The best order of 6 unequal inverse-square repellers in a linear harmonic trap

6 classical particles move on the x axis: 4 of kind A (charge q = 1, trap energy 0.5x²), 1 of kind B (charge q = 3, trap energy 1.5x²) and 1 of kind C (charge q = 9, trap energy 4.5x²). A pair at distance r adds qq′/r². Find the order in the ground state, and enclose its energy E₀.

Bounds, including the cost of other orders, are rounded outwards (lower ones down, upper ones up), and the closest rival's energy down and its slack up. Percentages come from the printed bounds.

Clusters first. Write each trap energy as kx²/2. The k total 16, so Lagrange's identity bounds the trap energy below by Σ_pairs kk′r²/32, and each pair can be minimized alone.
pair | number | energy | best r | minimum
AA | 6 | (1/32)r² + 1/r² | 2.378 | 0.3536
AB | 4 | (3/32)r² + 3/r² | 2.378 | 1.0607
AC | 4 | (9/32)r² + 9/r² | 2.378 | 3.1820
BC | 1 | (27/32)r² + 27/r² | 2.378 | 9.5459
So E₀ ≥ 28.63. The sum of a triple's three such pair energies has the minimum (certified as below) AAA 1.299 (×4), ABA 2.795 (×6), ACA 7.084 (×6), ACB 14.816 (×4). Each pair lies in 4 triples, and dividing the total by 4 gives E₀ ≥ 30.93. The 15 clusters of 4, divided by 6, give 34.44. The 6 clusters of 5, divided by 4, give 36.92.

In a fixed order each pair energy is convex in x′ − x, so it lies above its tangent at trial positions, a constant force 2qq′/r³. The particles then decouple. With G the net force on one from the others, minimizing kx²/2 − Gx gives E ≥ E_trial − Σ (kx − G)²/(2k) for that whole order. Take AAACBA at −3.391, −2.459, −1.624, −0.116, 1.799, 3.127. For each later particle, a row gives the distance, the pair energy and the force on that particle.
A₁ | 0.932, 1.151246, 2.470485 | 1.767, 0.320278, 0.36251 | 3.275, 0.839112, 0.512435 | 5.19, 0.111375, 0.042919 | 6.518, 0.023538, 0.007222
A₂ | 0.835, 1.434257, 3.435347 | 2.343, 1.639449, 1.399444 | 4.258, 0.165466, 0.07772 | 5.586, 0.032048, 0.011474
A₃ | 1.508, 3.957672, 5.248902 | 3.423, 0.25604, 0.1496 | 4.751, 0.044303, 0.01865
C₄ | 1.915, 7.362515, 7.689311 | 3.243, 0.855753, 0.527754
B₅ | 1.328, 1.701081, 2.56187
particle | G | kx | slack
A₁ | −3.395571 | −3.391 | 1.0×10⁻⁵
A₂ | −2.4535 | −2.459 | 1.5×10⁻⁵
A₃ | −1.619295 | −1.624 | 1.1×10⁻⁵
C₄ | −1.056284 | −1.044 | 8.4×10⁻⁶
B₅ | 5.39768 | 5.397 | 7.7×10⁻⁸
A₆ | 3.12697 | 3.127 | 4.5×10⁻¹⁰
The rows' pair energies sum to 2.445549 + 3.27122 + 4.258015 + 8.218268 + 1.701081, and the trap adds 19.895687. The minimum for AAACBA is therefore in [39.78977, 39.78983].

trial for AAACBA | lower | upper | gap/E₀
equal spacing 1.3 from −3.65, matched to the equilibrium | −50 | 47 | 244%
equilibrium rounded to 0.1 | 38.8 | 39.9 | 2.8%
equilibrium rounded to 0.01 | 39.774 | 39.791 | 0.043%
equilibrium rounded to 0.001 | 39.789775 | 39.789822 | 0.00012%
Measured from the final upper bound, the cluster bounds leave 28%, 22%, 13% and 7.2%.

The closest rival, AABCAA, taken at −3.4, −2.46, −1.33, 0.51, 2.15, 3.14, has the unbalanced forces −0.00437, −0.00923, −0.05322, −0.00361, 0.04402, −0.00359, so it can't go below its energy less its slack, 39.8362 − 0.0016 = 39.8346. Certifying all 15 orders (up to reflection) at their equilibria, in interval arithmetic, took 0.03 s.
rank | order | spacings | E, at least
1 | AAACBA | 0.93, 0.83, 1.51, 1.92, 1.33 | 39.789817
2 | AABCAA | 0.94, 1.13, 1.84, 1.64, 0.99 | 39.8360
3 | AACABA | 0.99, 1.64, 1.44, 1.06, 1.30 | 40.281
4 | AAACAB | 0.93, 0.83, 1.50, 1.49, 1.12 | 40.782
5 | AAAACB | 0.90, 0.79, 0.76, 1.42, 2.02 | 41.53
6 | AAABCA | 0.90, 0.79, 1.03, 1.79, 1.90 | 41.61
7 | AABACA | 0.93, 1.10, 1.01, 1.40, 1.89 | 41.64
8 | AACAAB | 0.98, 1.63, 1.40, 0.74, 1.05 | 41.75
9 | ABAACA | 1.27, 0.99, 0.72, 1.36, 1.89 | 42.60
10 | ACAAAB | 1.88, 1.34, 0.70, 0.70, 1.02 | 44.31
11 | AAABAC | 0.89, 0.78, 1.00, 0.98, 1.38 | 44.87
12 | AAAABC | 0.88, 0.76, 0.72, 0.96, 1.76 | 45.17
13 | AABAAC | 0.91, 1.08, 0.95, 0.70, 1.34 | 45.43
14 | ABAAAC | 1.25, 0.96, 0.67, 0.68, 1.32 | 46.62
15 | BAAAAC | 0.99, 0.68, 0.65, 0.67, 1.31 | 48.48
The first equilibrium's energy is at most 39.789818. So 39.789817 ≤ E₀ ≤ 39.789818, and the ground state is AAACBA. Any inequivalent order costs at least 0.046 more, about 0.12% of E₀.